An electron in a hard sphere with a magnetic field

In atomic units and without spin, H = ½(p + A)², with A = 5(−y, x, 0), in the continuum ball r < 1, with ψ = 0 at its wall. Enclose E, the lowest level with L_z = 0 and even parity in z. Levels are counted within that sector.

Bounds are rounded outwards (lower ones and floors down, upper ones up). Gaps come from the printed numbers.

Split off U = 12.5(x² + y²), which is at least 0 in the ball. The rest, including 5L_z, separates, and local energies bound its first levels:
level | orbital | at least
1 | 1s | 4.93
2 | 3d | 16.60
3 | 2s | 19.73

Try f = (1 − r)Y(0, 0), where Y(ℓ, m) are normalized spherical harmonics with Condon–Shortley signs.
  (x² + y²)Y(0, 0) = r²[(2/3)Y(0, 0) − (2√5/15)Y(2, 0)], and ⟨r²⟩ = 2/7.
With ⟨½p²⟩ = 5, E ≤ 5 + 50/21 ≤ 7.39, and the variance is 10.44. Temple's bound E ≥ ⟨H⟩ − variance/(ρ − ⟨H⟩) needs a floor ρ under level 2 but above ⟨H⟩, and 16.60 is one.

To raise it, replace U by sU, so that every level rises with s. A floor ρ for one level then stays valid at larger s. There, each negative root of (H − ρ)v = μ(H − ρ)²v in a basis gives a floor ρ + 1/μ for one of the levels below (Lehmann). With 56 polynomials, and each s chosen beforehand from their Ritz values:
s | floor used | new floors, from level 1 | seconds, given the matrices
1 | 19.73 for level 3 | 7.03, 18.76 | 0.003
With ρ = 18.76 as the floor for level 2, the single function f gives about 7.381 − 10.44/11.38, so E ≥ 6.46. Three orthogonal functions, each normalized, do better:
function | row of H | row of H² | coefficient
(1 − r)Y(0, 0) | 7.38, −1.29, 0 | 64.92, −40.21, −14.55 | 15
r²(1 − r)Y(2, 0) | −1.29, 21.03, 7.61 | −40.21, 596.08, 933.96 | 4
r²(1 − r)(r − 7/10)Y(2, 0) | 0, 7.61, 50.88 | −14.55, 933.96, 4334.76 | −1
That mixture has ⟨H⟩ ≈ 1832.18/242 ≈ 7.57, ⟨H²⟩ ≈ 16618.66/242 ≈ 68.67 and variance 11.4, so 6.5 ≤ E ≤ 7.6.

Lehmann's lower bound is Temple's for the best mixture. Here it and Ritz's upper bound use polynomials in r, x, y and z that vanish at the wall, and Δ ≈ 11.7 is the distance to level 2.
degree | functions | Lehmann from 16.60 | Lehmann from 18.76 | Ritz | gap/Δ | seconds, given the matrices
1 | 1 | 6.2 | 6.46 | 7.39 | 0.079 | 0.003
2 | 2 | 6.35 | 6.52 | 7.24 | 0.062 | 0.004
3 | 4 | 6.93 | 6.977 | 7.063 | 0.0074 | 0.004
4 | 6 | 7.0292 | 7.0323 | 7.0380 | 4.9e-4 | 0.004
5 | 9 | 7.0338 | 7.0351 | 7.0369 | 1.5e-4 | 0.004
7 | 16 | 7.036625 | 7.036632 | 7.036648 | 1.4e-6 | 0.004
9 | 25 | 7.036646667 | 7.036646675 | 7.036646707 | 2.7e-9 | 0.004

The best function has ⟨x² + y²⟩ ≈ 0.150 (f has 0.190), and its largest weights are 0.9912 on Y(0, 0), 0.0087 on Y(2, 0) and 2.2e-5 on Y(4, 0) (uncertified).

Scaling the applied field:
factor | steps in s | level 2's floor before | after | lower | upper
0.1 | 0 | 16.60 | 16.60 | 4.9583 | 4.9584
0.3 | 0 | 16.60 | 16.60 | 5.1444 | 5.1445
0.7 | 0 | 16.60 | 16.60 | 6.0239 | 6.0240
1 | 1 | 16.60 | 18.76 | 7.0366 | 7.0367
1.3 | 1 | 16.60 | 19.48 | 8.2508 | 8.2509